A particle in a polyiamond of 24 triangles

·· ▲A ·· ▲B ·· ·· ·· ·· ·· ··
▲C ▼D ▲E ▼F ▲G ·· ▲H ▼I ▲J ▼K
▼L ▲M ▼N ▲O ▼P ▲Q ▼R ▲S ▼T ▲U
·· ▼V ·· ▼W ·· ▼X ·· ·· ·· ··

These equilateral triangles of side 1 are joined along their common edges. Bound the lowest eigenvalue λ₁ of the continuum −∇² with hard walls. How much must be known about the higher levels?

Bounds are rounded outwards (lower ones down, upper ones up), and the tabulated levels μ are rounded down and Ritz values up. Gaps come from the printed bounds.

The area is 6√3, so Faber–Krahn gives λ₁ ≥ 1.748. Along the three lattice directions, chord lengths ℓ are at most (5, 3, 3) in N and Q; (3, 3, 3) in E and F; (5, 3, 2) in M, O, P and R. Each chord costs at least π²/ℓ², |∇ψ|² is 2/3 of the three squared derivatives' sum, and no triangle, listed or not, has a smaller Σ1/ℓ² than the first, so λ₁ ≥ (2π²/3)(1/25 + 1/9 + 1/9) ≥ 1.725.

Crouzeix–Raviart functions are linear on each triangle and match only at edge midpoints. Their lowest level μ obeys μu = 16u − 4s, where s sums u over the other edges of an edge's two triangles. By Collatz–Wielandt, the largest s/u for any positive u on the 26 inner edges bounds μ from below:

edge | u | s | s/u ≤
AD | 29 | 34 + 63 = 97 | 3.345
BF | 33 | 66 + 44 = 110 | 3.334
CD | 34 | 29 + 21 + 63 = 113 | 3.324
CL | 21 | 34 + 36 = 70 | 3.334
DE | 63 | 29 + 34 + 66 + 81 = 210 | 3.334
EF | 66 | 33 + 63 + 81 + 44 = 221 | 3.349
EN | 81 | 63 + 66 + 67 + 76 = 272 | 3.359
FG | 44 | 33 + 66 + 48 = 147 | 3.341
GP | 48 | 44 + 65 + 52 = 161 | 3.355
HI | 8 | 19 + 7 = 26 | 3.250
HR | 19 | 8 + 35 + 20 = 63 | 3.316
IJ | 7 | 8 + 5 + 9 = 22 | 3.143
JK | 5 | 7 + 9 = 16 | 3.200
JT | 9 | 7 + 5 + 11 + 6 = 29 | 3.223
LM | 36 | 21 + 67 + 31 = 119 | 3.306
MN | 67 | 81 + 36 + 31 + 76 = 224 | 3.344
MV | 31 | 36 + 67 = 103 | 3.323
NO | 76 | 81 + 67 + 65 + 42 = 255 | 3.356
OP | 65 | 48 + 76 + 42 + 52 = 218 | 3.354
OW | 42 | 76 + 65 = 141 | 3.358
PQ | 52 | 48 + 65 + 35 + 26 = 174 | 3.347
QR | 35 | 19 + 52 + 26 + 20 = 117 | 3.343
QX | 26 | 52 + 35 = 87 | 3.347
RS | 20 | 19 + 35 + 11 = 65 | 3.250
ST | 11 | 9 + 20 + 6 = 35 | 3.182
TU | 6 | 9 + 11 = 20 | 3.334

So μ ≥ 16 − 4×272/81 = 208/81, from EN. Liu's bound 1/λ₁ ≤ 1/μ + (0.1893h)² allows for what such functions miss on triangles of side h. With h = 1 it gives λ₁ ≥ 2.351. From above, take a continuous piecewise linear ψ with these values on the lattice with h = 1/2, where dots lie on the wall:

         ·       ·
       ·   ·   ·   ·
     ·   5   ·   5   ·       ·   ·   ·   ·   ·
   ·   9  14  15  10   ·   ·   0   0   0   ·
 ·   8  16  20  18  10   ·   1   1   0   ·
   ·   9  14  15  12   5   2   1   0   0   ·
     ·   5   ·   6   ·   2   ·   ·   ·   ·   ·
       ·   ·   ·   ·   ·   ·
         ·       ·       ·

With Σψ² = 2539 and Σψψ′ = 5844 over neighbouring pairs, λ₁ ≤ 32(7617 − 5844)/(7617 + 5844) ≤ 4.215. On finer meshes, the same two methods give:

h | edges | μ | lower | upper | gap/upper | time
1/2 | 124 | 3.1875 | 3.099 | 4.200 | 26% | 20 ms
1/4 | 536 | 3.4218 | 3.395 | 3.800 | 11% | 30 ms
1/8 | 2224 | 3.518 | 3.511 | 3.670 | 4.3% | 80 ms
1/16 | 9056 | 3.559 | 3.557 | 3.622 | 1.8% | 0.7 s (also bounding λ₂ to λ₅)

The finest mesh also proves λ₂ ≥ ρ = 5.46. For a normalized trial state u of energy Λ < ρ and a field σ with div σ = −Λu, let η² = ∫|σ − ∇u|². Lehmann–Goerisch gives 1/λ₁ ≤ 1/Λ + ρη²/(Λ²(ρ − Λ)).

degree | triangles | η² | lower | upper Λ | gap/upper | time
2 | 96 | 0.12 | 3.34 | 3.68 | 9.2% | 20 ms
4 | 96 | 0.032 | 3.517 | 3.609 | 2.5% | 30 ms
2 | 216, graded | 0.0172 | 3.554 | 3.6045 | 1.4% | 30 ms
4 | 336, graded | 0.00015 | 3.58898 | 3.58942 | 0.012% | 80 ms

Keep degree 4 without grading, whose lowest Ritz values are 3.609, 5.502, 7.202 and 9.860. With n states, ρ must bound level n + 1 and exceed the n-th of these.

n | source of ρ | ρ | λ₁ ≥ | gap/3.609
1 | two equal discs (Krahn–Szegő) | 3.49 | no bound | –
1 | h = 1/2 | 4.83 | 3.48 | 3.6%
1 | h = 1/4 | 5.27 | 3.511 | 2.7%
1 | h = 1/16 | 5.46 | 3.517 | 2.5%
2 | h = 1/16 | 7.13 | 3.545 | 1.8%
4 | h = 1/16 | 10.5 | 3.560 | 1.4%